The two lowest ²S levels of Si¹¹⁺, by Lehmann's method

Si¹¹⁺ has three electrons around a clamped point nucleus of charge Z = 14. In the continuum, H = Σᵢ(pᵢ²/2 − 14/rᵢ) + Σᵢ<ⱼ 1/rᵢⱼ hartree. The sector ²S has spin 1/2, L = 0 and even parity, with multiplets at E₁ ≤ E₂ ≤ …. Enclose E₁ and E₂.

Bounds and ranges are rounded outwards (lower ends down, upper ends up), with c and η rounded up. Gaps and the last table's ranges come from the printed numbers.

For a large nuclear charge Z, first-order perturbation theory gives:
order as Z → ∞ | configuration | energy | at Z = 14
1 | 1s²2s | −(9/8)Z² + 1.0228Z | −206.18
2 | 1s²3s | −(19/18)Z² + 0.8182Z | −195.43
3 | 1s²4s | −(33/32)Z² + 0.7379Z | −191.79

Lehmann's method needs a proved count of the ²S levels below some ρ. Bazley's inequality 1/r₁₂ ≥ P(P r₁₂ P)⁻¹P gives solvable Hamiltonians below H, where P projects on pairs from a set of hydrogenic and compact Slater-type orbitals. All omitted orbitals of each l are lowered to the first of them (marked ≥) and feel no repulsion, so the lowest state that uses one is infinitely degenerate, and caps every bound.
orbitals | states | cap (core + omitted orbitals) | E₁ ≥ | E₂ ≥ | E₃ ≥
no repulsion | – | – | −220.5 | −206.889 | −202.125
1s–4s | 20 | ¹S + ≥5s at −193.258 | −209.118 | −197.965 | −194.187
1s–5s + 5 compact | 151 | ¹S + ≥6s at −190.419 | −207.107 | −196.175 | −192.457
1s–5s + 25 compact | 2464 | ¹S + ≥6s at −190.240 | −206.719 | −195.872 | −192.190
1s–8s + 25 compact | 3270 | ¹S + ≥9s at −188.727 | −206.718 | −195.867 | −192.172

From above, 450 Gaussians exp(−Σ aᵢⱼ rᵢ·rⱼ), projected on ²S, give E₁ ≤ −206.590289 and E₂ ≤ −195.73856. E₁ and E₂ are at least 10 apart; E₂ and E₃ are at least 3.5 apart. So exactly two levels lie below ρ = −192.172.

If (H − x)(H − ρ)/(H + c) is negative on a j-dimensional trial space, with H + c > 0, at least j levels lie between x and ρ. For normalized Ritz vectors ψᵢ with values Uᵢ, the inverse is needed only on Rᵢ = (H − Uᵢ)ψᵢ, and only from above (Goerisch). Split H into kinetic and potential energy, T + V. In this sector H ≥ −206.718, so a dilation gives 0.79T + V ≥ −206.718/0.79. Hence H + c ≥ 0.21(T + 40) for c = 270.1 ≥ 0.21 × 40 + 206.718/0.79. Heat kernels then give a matrix η ≥ ⟨Rᵢ,(T + 40)⁻¹Rⱼ⟩. As (ρ + c)/0.21 ≤ 372, level i loses about 372ηᵢᵢ/(ρ − Uᵢ) while that is well below the spacings. Otherwise a higher vector's loss can drag down the levels beneath it. The proved bounds solve the whole 2×2 problem, in ball arithmetic.
10 Gaussians (0.5 s):
  U₁ = −206.127, ‖R₁‖² = 9870, η₁₁ = 0.403, proved E₁ ≥ −223.4
  U₂ = −195.354, ‖R₂‖² = 9550, η₂₂ = 0.384, proved E₂ ≥ −215.2
30 Gaussians (1.6 s):
  U₁ = −206.562, ‖R₁‖² = 3110, loss ≈ 372 × 0.0241/14.4 = 0.62, proved E₁ ≥ −207.180
  U₂ = −195.715, ‖R₂‖² = 2990, loss ≈ 372 × 0.0216/3.54 = 2.3, proved E₂ ≥ −197.90
80 Gaussians (4.4 s):
  U₁ = −206.5890, ‖R₁‖² = 851, loss ≈ 372 × 0.00140/14.4 = 0.036, proved E₁ ≥ −206.6250
  U₂ = −195.737, ‖R₂‖² = 815, loss ≈ 372 × 0.00128/3.57 = 0.13, proved E₂ ≥ −195.870
200 Gaussians (18 s):
  U₁ = −206.59026, ‖R₁‖² = 205, loss ≈ 372 × 4.81×10⁻⁵/14.4 = 0.0012, proved E₁ ≥ −206.59150
  U₂ = −195.73853, ‖R₂‖² = 200, loss ≈ 372 × 5.36×10⁻⁵/3.57 = 0.0056, proved E₂ ≥ −195.74412
450 Gaussians (67 s):
  U₁ = −206.590289, ‖R₁‖² = 68.2, loss ≈ 372 × 1.51×10⁻⁵/14.4 = 3.9×10⁻⁴, proved E₁ ≥ −206.590677
  U₂ = −195.73856, ‖R₂‖² = 60.8, loss ≈ 372 × 1.82×10⁻⁵/3.57 = 0.0019, proved E₂ ≥ −195.74046

Lower bounds with 450 Gaussians, and gaps relative to binding energies of about 19.2 and 8.33:
method | E₁ | E₂
comparison Hamiltonian | −206.718 (0.67%) | −195.867 (1.5%)
Lehmann without the weight 1/(H + c) | −214.26 (40%) | −209.9 (170%)
one vector, ρ = the next comparison level | −206.590784 (0.0026%) | −195.74046 (0.023%)
one vector, ρ = the bound just proved for the level above | −206.590780 (0.0026%) | −195.74046 (0.023%)
both vectors together | −206.590677 (0.0020%) | −195.74046 (0.023%)
For E₁, moving ρ from −195.867 to −192.172 by including the higher vector narrows the gap by a factor of 1.3.

The ²S continuum starts at the lowest ¹S level of Si¹²⁺, which a separate calculation puts in [−187.40707, −187.40704]. The best enclosures follow, with each binding energy also written as 72/ν². The last two columns are the trial states', and uncertified.
i | Eᵢ | Eᵢ − E₁ | binding | ν | ⟨Σrᵢ⟩ | repulsion
1 | [−206.590677, −206.590289] | 0 | [19.18321, 19.18364] | [1.937317, 1.937339] | 0.692 | 13.50
2 | [−195.74046, −195.73856] | [10.8498, 10.8522] | [8.3314, 8.3335] | [2.93935, 2.93973] | 1.30 | 10.85